Anticommutation bounds for the XY model on a 15-site fragment of the simple cubic lattice

With Pauli matrices X, Y, Z on 15 sites, H is the sum of
3XᵢXⱼ + YᵢYⱼ on i–j = 1–3, 2–3, 2–5, 3–4, 3–6, 4–7, 5–6, 6–7, 6–8, 8–10, 9–10, 9–12, 10–11, 10–13, 11–14, 12–13, 13–14, 13–15
Bound its lowest eigenvalue E₀.

Bounds, including those on the stars' eigenvalues, are rounded outwards (lower ones down, upper ones up). Percentages come from the printed bounds.

The 36 terms alone give E₀ ≥ −18×3 − 18×1 = −72. If strings P anticommute in pairs, (Σ cP)² = Σ c². Split H into such groups, and add up their minima:
  3X₁X₃ + Y₃Y₄ ≥ −√10
  Y₁Y₃ + 3X₃X₆ ≥ −√10
  3X₂X₃ + Y₃Y₆ ≥ −√10
  Y₂Y₃ + 3X₃X₄ ≥ −√10
  3X₂X₅ + Y₅Y₆ ≥ −√10
  Y₂Y₅ + 3X₅X₆ ≥ −√10
  3X₄X₇ + Y₆Y₇ ≥ −√10
  Y₄Y₇ + 3X₆X₇ ≥ −√10
  3X₆X₈ + Y₈Y₁₀ ≥ −√10
  Y₆Y₈ + 3X₈X₁₀ ≥ −√10
  3X₉X₁₀ + Y₉Y₁₂ ≥ −√10
  Y₉Y₁₀ + 3X₉X₁₂ ≥ −√10
  3X₁₀X₁₁ + Y₁₀Y₁₃ ≥ −√10
  Y₁₀Y₁₁ + 3X₁₁X₁₄ ≥ −√10
  3X₁₀X₁₃ + Y₁₃Y₁₅ ≥ −√10
  Y₁₁Y₁₄ + 3X₁₃X₁₄ ≥ −√10
  3X₁₂X₁₃ + Y₁₃Y₁₄ ≥ −√10
  Y₁₂Y₁₃ + 3X₁₃X₁₅ ≥ −√10
So E₀ ≥ −18×√10 ≥ −56.921.

Or split H into stars, each with half of each of one site's bonds. Their lowest eigenvalues are at least −2 for {1,15}, −3.163 for {2,4,5,7,8,9,11,12,14} and −6.114 for {3,6,10,13}, so E₀ ≥ −56.923.

From above, take a stabilizer state with X₁X₃ = X₂X₃ = X₂X₅ = X₃X₄ = X₃X₆ = X₄X₇ = X₆X₈ = X₈X₁₀ = X₉X₁₀ = X₉X₁₂ = X₁₀X₁₁ = X₁₀X₁₃ = X₁₁X₁₄ = X₁₃X₁₅ = −1. Then X₅X₆ = X₂X₃·X₂X₅·X₃X₆ = −1, X₆X₇ = X₃X₄·X₃X₆·X₄X₇ = −1, X₁₂X₁₃ = X₉X₁₀·X₉X₁₂·X₁₀X₁₃ = −1 and X₁₃X₁₄ = X₁₀X₁₁·X₁₀X₁₃·X₁₁X₁₄ = −1. The other 18 terms average 0, as each anticommutes with one of these (Y₁Y₃ with X₂X₃, Y₂Y₃ with X₁X₃, Y₂Y₅ with X₂X₃, Y₃Y₄ with X₁X₃, Y₃Y₆ with X₁X₃, Y₄Y₇ with X₃X₄, Y₅Y₆ with X₂X₅, Y₆Y₇ with X₃X₆, …). So E₀ ≤ −18×3 = −54.

A Lanczos vector on 32,768 states certifies E₀ ≤ −54.93133. Relative to that upper bound, the groups are 3.6% off, the stars 3.6% and the stabilizer state 1.7%. A moment bound minimizes ⟨H⟩ requiring only ⟨O†O⟩ ≥ 0, for O in the span of 1 and:
  the 45 single Paulis (99 moments after symmetry): no gain over −72
  the 36 terms, knowing only which anticommute (Lovász): E₀ ≥ −56.921, 3.6% off
  the terms, with their true products (152 moments): E₀ ≥ −56.921, 3.6% off
  + all strings on a site or bond (693 moments, 0.5 s): E₀ ≥ −55.134, 0.37% off
  + products of touching terms (1582 moments, 5 s): E₀ ≥ −54.9390, 0.014% off

Uncertified means of each type of term:
term | Lovász | last relaxation | a ground state
XX | −0.949 | −0.981 | −0.982
YY | −0.316 | −0.107 | −0.105